Ten s and d bosons between the U(5) and SU(3) limits: the lowest L = 4 level

In the interacting boson model of a nucleus, ten bosons occupy one s and five d states. With n_d the number of d bosons, d̃_m = (−1)^m d_(−m) and T_k = [d† × d̃] coupled to rank k,
H = 20 n_d − Q·Q, Q = d†s + s†d̃ − (√7/2) T₂,
in units of the quadrupole strength. Bound E, the lowest energy with angular momentum L = 4.

After allowing for any numerical error, bounds are rounded outwards (lower ones down, upper ones up), and gaps come from the printed numbers. In the pair matrices, diagonal elements are rounded down, and the others away from zero.

Q is a generator of SU(3), and Q·Q = C/2 − 3L(L + 1)/8, with the Casimir C = λ² + μ² + λμ + 3λ + 3μ. So at L = 4, H = f − 0.5 C, with f = 20 n_d + 7.5, and E is at least the sum of the parts' minima. This L needs n_d ≥ 2, so f ≥ 47.5. With C ≤ 20·23 (at λ = 20, μ = 0), E ≥ 47.5 − 230 ≥ −182.50.

H is also a sum over 45 pairs, once one-body terms are shared among 9 partners. On the pair states (s², d²) of spin 0, (sd, d²) of spin 2 and d² of spin 4, the pair Hamiltonian, rounded so that its lowest eigenvalues can only fall, is [−1.1112, −4.4722; −4.4722, 0.3333], [−0.6389, 3.7417; 3.7417, 4.5833] and 2.8333, with lowest eigenvalues ≥ −4.9191, −2.5905 and 2.8333. So E ≥ 45·(−4.9191) ≥ −221.36. Fixing ⟨L·L⟩ = 20 gives −125.85. That optimum is no state, since its unrounded moments give ⟨|d†s − s†d̃|²⟩ ≈ −82 and ⟨T₃·T₃⟩ ≈ −10.

Squares of one-body operators can't be negative, so they can be subtracted from H first, as can any multiple of L·L − 20, which vanishes in this sector. The best choice, rounded, is O₁†·O₁ + 0.595 (L·L − 20), with O₁ = −0.29 d†s + 0.48 s†d̃ + 0.1 (√7/2) T₂. The pair matrices become [−0.9402, −3.8497; −3.8497, 6.8543], [−1.1599, 3.7062; 3.7062, 7.5768] and −2.5207, with lowest eigenvalues ≥ −2.521, −2.5203 and −2.5207. So E ≥ 45·(−2.521) ≥ −113.45. Unrounded, the bound is −113.43. Reoptimized, it falls to −117.28 without the squares of rank 2, while any other one kind can be left out to these digits.

The lowest L = 4 states of the three symmetry limits, and diagonalization (159 states), give upper bounds. The relaxations' moments are uncertified.
source | bound on E | ⟨n_d⟩ | ⟨n_d²⟩ | ⟨Q·Q⟩
U(5) vibrator | ≤ −38.49 | 2.00 | 4.00 | 78.50
O(6) γ-soft rotor | ≤ −59.49 | 4.55 | 23.09 | 150.41
SU(3) rotor | ≤ −92.67 | 6.49 | 44.41 | 222.50
diagonalization | ≤ −110.02 | 4.70 | 24.54 | 204.05
with squares (30 ms) | ≥ −113.43 | 4.29 | 25.37 | 199.21
pairs and L·L (20 ms) | ≥ −125.85 | 3.27 | 32.67 | 191.20
So −113.43 ≤ E ≤ −110.02, with the lower bound from the unrounded squares, which aren't printed. Relative to the quadrupole energy 204.05, the gaps are 36% for the separate Casimirs, 7.8% for pairs with ⟨L·L⟩ fixed and 1.7% with squares. Those last two fix only the mean of L·L, and mixing 1/21 of the true L = 20 level into the L = 0 one meets that at the energy (1/21)·127.50 + (20/21)·(−123.37) ≈ −111.42, which no positivity condition could exclude.

Two lower bounds and the upper bound, for even L up to 8:
L | Casimirs | with squares | E ≤
0 | −230.00 | −125.31 | −123.37
2 | −207.75 | −121.75 | −119.30
4 | −182.50 | −113.43 | −110.02
6 | −154.25 | −100.33 | −95.77
8 | −123.00 | −82.44 | −76.79
E(2) − E(0) lies between 1.62 and 6.01, and the ratio [E(4) − E(0)]/[E(2) − E(0)] between 1.97 and 8.25.